Temple's bound as a function of the coupling for a perturbed oscillator on the line

(a) A particle on the line has H = −d²/dx² + V with V = x² + gP and P = 2x⁴ + x³ − 2x (ħ²/2m = 1). E₀ is its lowest energy. Enclose E₀ by explicit functions of a small g ≥ 0.
(b) As in (a), with P = x⁴ + x³ − x.

Bounds are rounded outwards (lower ones down, upper ones up). Percentage gaps come from the rounded numbers as printed.

(a) At g = 0, φ = e^(−x²/2) has energy 1 and the next level is 3. As
  P + 4/5 = 2x⁴ + x³ − 2x + 4/5 = 2(x² + x/4 − 1/2)² + (15/8)(x − 2/5)² ≥ 0
the next level stays at or above 3 − 4g/5. Averaging over the normalized φ², x is Gaussian with mean 0 and variance 1/2, so ⟨x⟩ = 0, ⟨x²⟩ = 1/2, ⟨x³⟩ = 0, ⟨x⁴⟩ = 3/4, ⟨x⁵⟩ = 0, ⟨x⁶⟩ = 15/8, ⟨x⁷⟩ = 0, ⟨x⁸⟩ = 105/16, ⟨x⁹⟩ = 0, ⟨x¹⁰⟩ = 945/32, ⟨x¹¹⟩ = 0, ⟨x¹²⟩ = 10395/64, ⟨x¹³⟩ = 0, ⟨x¹⁴⟩ = 135135/128, ⟨x¹⁵⟩ = 0 and ⟨x¹⁶⟩ = 2027025/256. Then
  ⟨P⟩ = ⟨2x⁴ + x³ − 2x⟩ = 3/2
  ⟨P²⟩ = ⟨4x⁸ + 4x⁷ + x⁶ − 8x⁵ − 4x⁴ + 4x²⟩ = 105/4 + 15/8 − 3 + 2 = 217/8
so for g < 20/23, Temple's inequality puts E₀ between η = 1 + 3g/2 and η − (199/8)g²/(2 − 23g/10).

The state ψ = (1 + gh)φ with h = −x⁴/4 − x³/6 − 3x²/4 + x/2 + 9/16 has ⟨h⟩ = 0 and cancels the first order, leaving (H − η)ψ = g²Rφ with R = (P − 3/2)h = −x⁸/2 − 7x⁷/12 − 5x⁶/3 + 3x⁵/4 + 7x⁴/3 + 37x³/16 + x²/8 − 15x/8 − 27/32. Here
  ⟨h²⟩ = ⟨x⁸/16 + x⁷/12 + 29x⁶/72 + 11x⁴/96 − 15x³/16 − 19x²/32 + 9x/16 + 81/256⟩ = 105/256 + 145/192 + 11/128 − 19/64 + 81/256 = 61/48
  ⟨R⟩ = ⟨−x⁸/2 − 7x⁷/12 − 5x⁶/3 + 3x⁵/4 + 7x⁴/3 + 37x³/16 + x²/8 − 15x/8 − 27/32⟩ = −105/32 − 25/8 + 7/4 + 1/16 − 27/32 = −87/16
  ⟨hR⟩ = ⟨x¹²/8 + 11x¹¹/48 + 8x¹⁰/9 + 5x⁹/18 − x⁸/32 − 775x⁷/288 − 131x⁶/48 + 29x⁵/96 + 371x⁴/128 + 745x³/256 − 15x²/64 − 189x/128 − 243/512⟩ = 10395/512 + 105/4 − 105/512 − 655/128 + 1113/512 − 15/128 − 243/512 = 685/16
  ⟨R²⟩ = ⟨x¹⁶/4 + 7x¹⁵/12 + 289x¹⁴/144 + 43x¹³/36 − 31x¹²/72 − 1085x¹¹/144 − 2891x¹⁰/288 − 119x⁹/48 + 415x⁸/36 + 3497x⁷/192 + 4555x⁶/768 − 151x⁵/16 − 403x⁴/32 − 1119x³/256 + 423x²/128 + 405x/128 + 729/1024⟩ = 2027025/1024 + 4339335/2048 − 35805/512 − 303555/1024 + 14525/192 + 22775/2048 − 1209/128 + 423/256 + 729/1024 = 731837/192
So the squared norm is N = 1 + 61g²/48, and the form of H − η is q = 685g³/16 − 87g²/16. With Δ = 2 − 23g/10, Temple's inequality reads (Δq − g⁴⟨R²⟩)/(ΔN − q) ≤ E₀ − η ≤ q/N while ΔN > q, that is
  (−87g²/8 + 15701g³/160 − 750743g⁴/192)/(2 − 23g/10 + 383g²/48 − 21953g³/480) ≤ E₀ − η ≤ (685g³/16 − 87g²/16)/(1 + 61g²/48)
Both sides start with the second-order term −87g²/16.

At three couplings, the last bounds on E₀ and their gap as a share of the second-order term are
g | lower | upper | numerical (uncertified) | size of that term | gap
1/96 | 1.0150609 | 1.0150835 | 1.0150781 | 0.000590 | 3.8%
1/38 | 1.03555 | 1.03650 | 1.03631 | 0.00377 | 25%
1/19 | 1.0547 | 1.0702 | 1.0679 | 0.0151 | 103%

(b) At g = 0, φ = e^(−x²/2) has energy 1 and the next level is 3. As
  P + 1/3 = x⁴ + x³ − x + 1/3 = (x² + x/2 − 1/2)² + (3/4)(x − 1/3)² ≥ 0
the next level stays at or above 3 − g/3. Averaging over the normalized φ², x is Gaussian with mean 0 and variance 1/2, so ⟨x⟩ = 0, ⟨x²⟩ = 1/2, ⟨x³⟩ = 0, ⟨x⁴⟩ = 3/4, ⟨x⁵⟩ = 0, ⟨x⁶⟩ = 15/8, ⟨x⁷⟩ = 0, ⟨x⁸⟩ = 105/16, ⟨x⁹⟩ = 0, ⟨x¹⁰⟩ = 945/32, ⟨x¹¹⟩ = 0, ⟨x¹²⟩ = 10395/64, ⟨x¹³⟩ = 0, ⟨x¹⁴⟩ = 135135/128, ⟨x¹⁵⟩ = 0 and ⟨x¹⁶⟩ = 2027025/256. Then
  ⟨P⟩ = ⟨x⁴ + x³ − x⟩ = 3/4
  ⟨P²⟩ = ⟨x⁸ + 2x⁷ + x⁶ − 2x⁵ − 2x⁴ + x²⟩ = 105/16 + 15/8 − 3/2 + 1/2 = 119/16
so for g < 24/13, Temple's inequality puts E₀ between η = 1 + 3g/4 and η − (55/8)g²/(2 − 13g/12).

The state ψ = (1 + gh)φ with h = −x⁴/8 − x³/6 − 3x²/8 + 9/32 has ⟨h⟩ = 0 and cancels the first order, leaving (H − η)ψ = g²Rφ with R = (P − 3/4)h = −x⁸/8 − 7x⁷/24 − 13x⁶/24 − x⁵/4 + 13x⁴/24 + 25x³/32 + 9x²/32 − 9x/32 − 27/128. Here
  ⟨h²⟩ = ⟨x⁸/64 + x⁷/24 + 35x⁶/288 + x⁵/8 + 9x⁴/128 − 3x³/32 − 27x²/128 + 81/1024⟩ = 105/1024 + 175/768 + 27/512 − 27/256 + 81/1024 = 137/384
  ⟨R⟩ = ⟨−x⁸/8 − 7x⁷/24 − 13x⁶/24 − x⁵/4 + 13x⁴/24 + 25x³/32 + 9x²/32 − 9x/32 − 27/128⟩ = −105/128 − 65/64 + 13/32 + 9/64 − 27/128 = −3/2
  ⟨hR⟩ = ⟨x¹²/64 + 11x¹¹/192 + 47x¹⁰/288 + 133x⁹/576 + 109x⁸/768 − 203x⁷/1152 − 25x⁶/48 − 3x⁵/8 + 123x⁴/1024 + 369x³/1024 + 81x²/512 − 81x/1024 − 243/4096⟩ = 10395/4096 + 4935/1024 + 3815/4096 − 125/128 + 369/4096 + 81/1024 − 243/4096 = 475/64
  ⟨R²⟩ = ⟨x¹⁶/64 + 7x¹⁵/96 + 127x¹⁴/576 + 109x¹³/288 + 175x¹²/576 − 277x¹¹/1152 − 605x¹⁰/576 − 155x⁹/128 − 853x⁸/4608 + 1741x⁷/1536 + 1315x⁶/1024 + 123x⁵/512 − 603x⁴/1024 − 999x³/2048 − 81x²/2048 + 243x/2048 + 729/16384⟩ = 2027025/16384 + 1906905/8192 + 202125/4096 − 63525/2048 − 29855/24576 + 19725/8192 − 1809/4096 − 81/4096 + 729/16384 = 1153847/3072
So the squared norm is N = 1 + 137g²/384, and the form of H − η is q = 475g³/64 − 3g²/2. With Δ = 2 − 13g/12, Temple's inequality reads (Δq − g⁴⟨R²⟩)/(ΔN − q) ≤ E₀ − η ≤ q/N while ΔN > q, that is
  (−3g² + 527g³/32 − 392849g⁴/1024)/(2 − 13g/12 + 425g²/192 − 35981g³/4608) ≤ E₀ − η ≤ (475g³/64 − 3g²/2)/(1 + 137g²/384)
Both sides start with the second-order term −3g²/2.

At three couplings, the last bounds on E₀ and their gap as a share of the second-order term are
g | lower | upper | numerical (uncertified) | size of that term | gap
1/57 | 1.0127184 | 1.0127364 | 1.0127318 | 0.000462 | 3.9%
1/23 | 1.02970 | 1.03039 | 1.03024 | 0.00284 | 24%
1/11 | 1.0480 | 1.0614 | 1.0593 | 0.0124 | 108%